A lower bound on the ²P° energy of Sr³¹⁺ from three moments of the distance between electrons

In Sr³¹⁺, N = 7 electrons move around a fixed nucleus of charge Z = 38. In atomic units their nonrelativistic Hamiltonian is H = Σ h_i + Σ 1/r_ij, with h = −½∇² − Z/r and the second sum over the 21 pairs. We bound E, the lowest energy with total spin S = 1/2, orbital angular momentum L = 1 and odd parity, in the continuum and not just in a basis set. H conserves those and the z components of S and L, so we fix them all. States and levels of H always mean those of this sector. Working is shown rounded, but the final bounds have been verified in interval arithmetic from the exact integrals. Bounds on E are rounded outwards, and the windows between them come from the printed numbers. Some other working uses unrounded values, so its last digits may not match, and a number printed as zero may only be small.

Shells and pairs
The levels of h are −Z²/2n², which is −722 for the K shell (1s) and −180.5 for the L shell (2s and 2p). Call everything orthogonal to them external, or X. There h ≥ −Z²/18 = −80.2. The lowest occupation of the shells is K²L⁵, with a one-electron energy of −(13/8)Z² = −2346.5. It has two ²P° terms, from the configurations A = 1s² 2s² 2p³ and B = 1s² 2p⁵.

The mean of any function of r₁₂ in a pair state is a combination of the direct and exchange radial integrals F^k and G^k of its k-th Legendre component. For Z = 1 these are:
integral | r₁₂ | 1/r₁₂ | 1/r₁₂²
F⁰(1s,1s) | 35/16 | 5/8 | 2/3
F⁰(1s,2s) | 1007/162 | 17/81 | 0.09007
G⁰(1s,2s) | −896/19683 | 16/729 | 512/10935
F⁰(1s,2p) | 2549/486 | 59/243 | 0.08833
G¹(1s,2p) | −896/2187 | 112/2187 | 256/3645
F⁰(2s,2s) | 2167/256 | 77/512 | 4/105
F⁰(2s,2p) | 2001/256 | 83/512 | 17/420
G¹(2s,2p) | −837/256 | 45/512 | 3/56
F⁰(2p,2p) | 1815/256 | 93/512 | 11/210
F²(2p,2p) | −165/256 | 45/512 | 2/21

They scale as 1/Z, Z and Z². Here are the pair states at Z = 38, with the mean number of pairs that the ²P° terms have in each.
pair | number in A | number in B | integrals | ⟨r₁₂⟩ | ⟨1/r₁₂⟩ | ⟨1/r₁₂²⟩
1s² ¹S | 1 | 1 | F⁰ | 0.05757 | 23.75 | 962.7
1s2s ¹S | 1 | 0 | F⁰ + G⁰ | 0.1624 | 8.809 | 197.7
1s2s ³S | 3 | 0 | F⁰ − G⁰ | 0.1648 | 7.141 | 62.45
1s2p ¹P° | 3/2 | 5/2 | F⁰ + (1/3)G¹ | 0.1344 | 9.875 | 161.4
1s2p ³P° | 9/2 | 15/2 | F⁰ − (1/3)G¹ | 0.1416 | 8.578 | 93.74
2s² ¹S | 1 | 0 | F⁰ | 0.2228 | 5.715 | 55.01
2s2p ¹P° | 3/2 | 0 | F⁰ + (1/3)G¹ | 0.1770 | 7.273 | 84.23
2s2p ³P° | 9/2 | 0 | F⁰ − (1/3)G¹ | 0.2344 | 5.047 | 32.66
2p² ¹S | 2/3 | 2/3 | F⁰ + (2/5)F² | 0.1798 | 8.238 | 130.6
2p² ³P | 3/2 | 6 | F⁰ − (1/5)F² | 0.1900 | 6.234 | 48.13
2p² ¹D | 5/6 | 10/3 | F⁰ + (1/25)F² | 0.1859 | 7.036 | 81.14
The pairs 2s² ¹S and 2p² ¹S have the same symmetry. The element between them, −G¹(2s,2p)/√3, is 0.04968 for r₁₂, −1.928 for 1/r₁₂ and −44.66 for 1/r₁₂². That is all that connects A and B, with a factor √6/3.

The upper bound
Summed over the pairs, the repulsion is 23.75 + 8.809 + 3·7.141 + (3/2)·9.875 + (9/2)·8.578 + 5.715 + (3/2)·7.273 + (9/2)·5.047 + (2/3)·8.238 + (3/2)·6.234 + (5/6)·7.036 = 167.4 in A, likewise 179.1 in B, and −1.6 between them. The lower eigenvalue of that matrix is 167.2, so the hydrogenic state has the energy −2179.3. With Z − q in place of Z in its orbitals, it has −(13/8)(Z² − q²) + 4.401(Z − q). That is least at q = 1.35, and gives E ≤ −2182.2. Hydrogenic orbitals with the separate charges 37.6 for 1s, 36.2 for 2s and 35.1 for 2p, made orthogonal in order of n, give E ≤ −2183.8 from A alone.

A first lower bound
Bazley's inequality says that 1/r₁₂ ≥ Π(Π r₁₂ Π)⁻¹Π for any projector Π on pair states. For each pair we may choose Π according to where the other electrons are, since that commutes with everything that acts on the pair. Take Π to project on the KK, KL or LL pair states, whichever makes the number of K electrons 2. The resulting Hamiltonian conserves the occupation of the shells. With two K electrons, each pair within the K and L shells keeps a repulsion of 1/⟨r₁₂⟩. The exception is 2s² ¹S with 2p² ¹S, whose 2 × 2 matrix has to be inverted. That gives them 4.784 and 5.927, with −1.322 between them. All other pairs keep nothing.

In K²L⁵ the repulsion kept is 17.37 + 6.158 + 3·6.069 + (3/2)·7.439 + (9/2)·7.061 + 4.784 + (3/2)·5.649 + (9/2)·4.267 + (2/3)·5.927 + (3/2)·5.264 + (5/6)·5.379 = 133.5 in A, likewise 142.4 in B, and −1.1 between them. The lower eigenvalue of that matrix is 133.3, which gives an energy of −2213.2. In K²L⁴X, the K and L electrons must have spin 0 or 1. Of such terms, 1s² 2s² 2p² with 1s² 2p⁴ ³P keeps the least repulsion, 17.37 + 6.158 + 3·6.069 + 7.439 + 3·7.061 + 4.784 + 5.649 + 3·4.267 + 5.264 = 98.9 in 1s² 2s² 2p², likewise 106.6 in 1s² 2p⁴, and −0.8 between them. The lower eigenvalue of that matrix is 98.8. In the same way, each other occupation that occurs in the sector has a floor under its energy.
occupation | one-electron energy ≥ | lowest term | repulsion kept | floor
K²L⁴X | −2246.2 | 1s² 2s² 2p² with 1s² 2p⁴ ³P | 98.8 | −2147.4
K²L³X² | −2145.9 | 1s² 2s² 2p with 1s² 2p³ ²P° | 69.9 | −2076.1
KL⁶ | −1805.0 | – | 0 | −1805.0
KL⁵X | −1704.7 | – | 0 | −1704.7
KL⁴X² | −1604.4 | – | 0 | −1604.4
L⁷ | −1263.5 | – | 0 | −1263.5
L⁶X | −1163.2 | – | 0 | −1163.2
L⁵X² | −1062.9 | – | 0 | −1062.9
Of the remaining occupations that symmetry doesn't rule out, K²L²X³ has the lowest floor, −1999.5.
Every floor is higher, so E ≥ −2213.2.

Spending the spare energy
The other occupations have energy to spare, and we can trade it for more repulsion in the lowest one. Write V = 1/r₁₂, W = Π(Π r₁₂ Π)⁻¹Π and Q = 1 − Π. Bazley's inequality loses Δ = ΠVΠ − W. For any operator Y, expanding (1 − r₁₂Y)†V(1 − r₁₂Y) ≥ 0 gives V ≥ Y + Y† − Y†r₁₂Y. With Y = (1 − τ)W + τVΠ, that is V ≥ ΠVΠ − (1 − τ)²Δ + τ(QVΠ + ΠVQ). The last term takes the pair out of Π, and we remove it by completing a square with any κ > 0:
V ≥ ΠVΠ − (1 − τ)²Δ − τ²σ²/κ − κQ, where σ² = ΠV²Π − (ΠVΠ)².
The best τ is Δκ/(Δκ + σ²), which recovers τΔ. In return, a pair that is outside Π now attracts with strength κ. We use this only where the other electrons' shells are those of K²L⁵ less a pair in Π, with its own κ and τ for KK, KL and LL pairs, and keep Bazley's inequality elsewhere.

For example, 1s2p ³P° has Δ = 8.578 − 1/0.1416 = 1.52 and σ² = 93.74 − 8.578² = 20.2. For small κ a class of pairs recovers about κΔ²/σ². Summed over the pairs:
pairs | Δ | σ² | Δ²/σ² in A
KK | 6.38 | 399 | 0.10
KL | 16.3 in A, 17.5 in B | 341 in A, 311 in B | 0.78
LL | 11.3 in A, 12.9 in B, −0.495 between | 178 in A, 200 in B, −14.5 between | 0.71

Each other occupation pays for every pair whose removal leaves the same shells as removing a pair from K²L⁵. Its spare energy, the height of its floor above −2213.2, has to cover both that payment and the gain in the bound.
occupation | spare energy | payment
K²L⁴X | 65.7 | 2κ_KL + 4κ_LL
K²L³X² | 137.1 | κ_LL
KL⁶ | 408.2 | 6κ_KK + 15κ_KL
KL⁵X | 508.4 | κ_KK + 5κ_KL
KL⁴X² | 608.7 | κ_KL
L⁷ | 949.7 | 21κ_KK
L⁶X | 1050 | 6κ_KK
L⁵X² | 1150 | κ_KK

The occupation with the least to spare for each payment is K²L⁴X. A unit of its spare energy buys at first 0.78/2 = 0.39 from KL pairs or 0.71/4 = 0.18 from LL pairs. It pays nothing for KK pairs, so only the other occupations limit κ_KK. We optimize the prices in several forms, to two digits, and note which occupation has the least left over.
form | κ_KK | κ_KL | κ_LL | least left over | gain
all equal | 9.2 | 9.2 | 9.2 | K²L⁴X | 10.0
only KK pairs | 45 | 0 | 0 | L⁷ | 2.7
only KK and KL pairs | 11 | 22 | 0 | KL⁶ | 9.4
only KK and LL pairs | 44 | 0 | 14 | K²L⁴X | 7.9
all free | 33 | 13 | 6.7 | K²L⁴X | 11.8

The proof
KK pairs: σ²/κ is 399/33 = 12.1, so take τ = 0.35 ≈ 6.38/(6.38 + 12.1). The loss is 0.65²·6.38 + 0.35²·12.1 = 4.17.
KL pairs: σ²/κ is 341/13 = 26.2, so take τ = 0.38 ≈ 16.3/(16.3 + 26.2). The loss is 0.62²·16.3 + 0.38²·26.2 = 10.1 in A, 10.2 in B.
LL pairs: σ²/κ is 178/6.7 = 26.5, so take τ = 0.30 ≈ 11.3/(11.3 + 26.5). The loss is 0.70²·11.3 + 0.30²·26.5 = 7.90 in A, 9.01 in B, −0.437 between.
So K²L⁵ keeps a repulsion of 145.3 in A, 155.8 in B and −1.1 between them, with the lower eigenvalue 145.2, for an energy of −2201.3. After paying, the lowest other floors are −2147.4 − 2·13 − 4·6.7 = −2200.2 for K²L⁴X, −1805.0 − 6·33 − 15·13 = −2198.0 for KL⁶ and −2076.1 − 6.7 = −2082.8 for K²L³X².

Result
−2201.4 ≤ E ≤ −2183.8. The window of 17.6 is 11% of the hydrogenic state's repulsion, where Bazley's inequality alone left 29.4.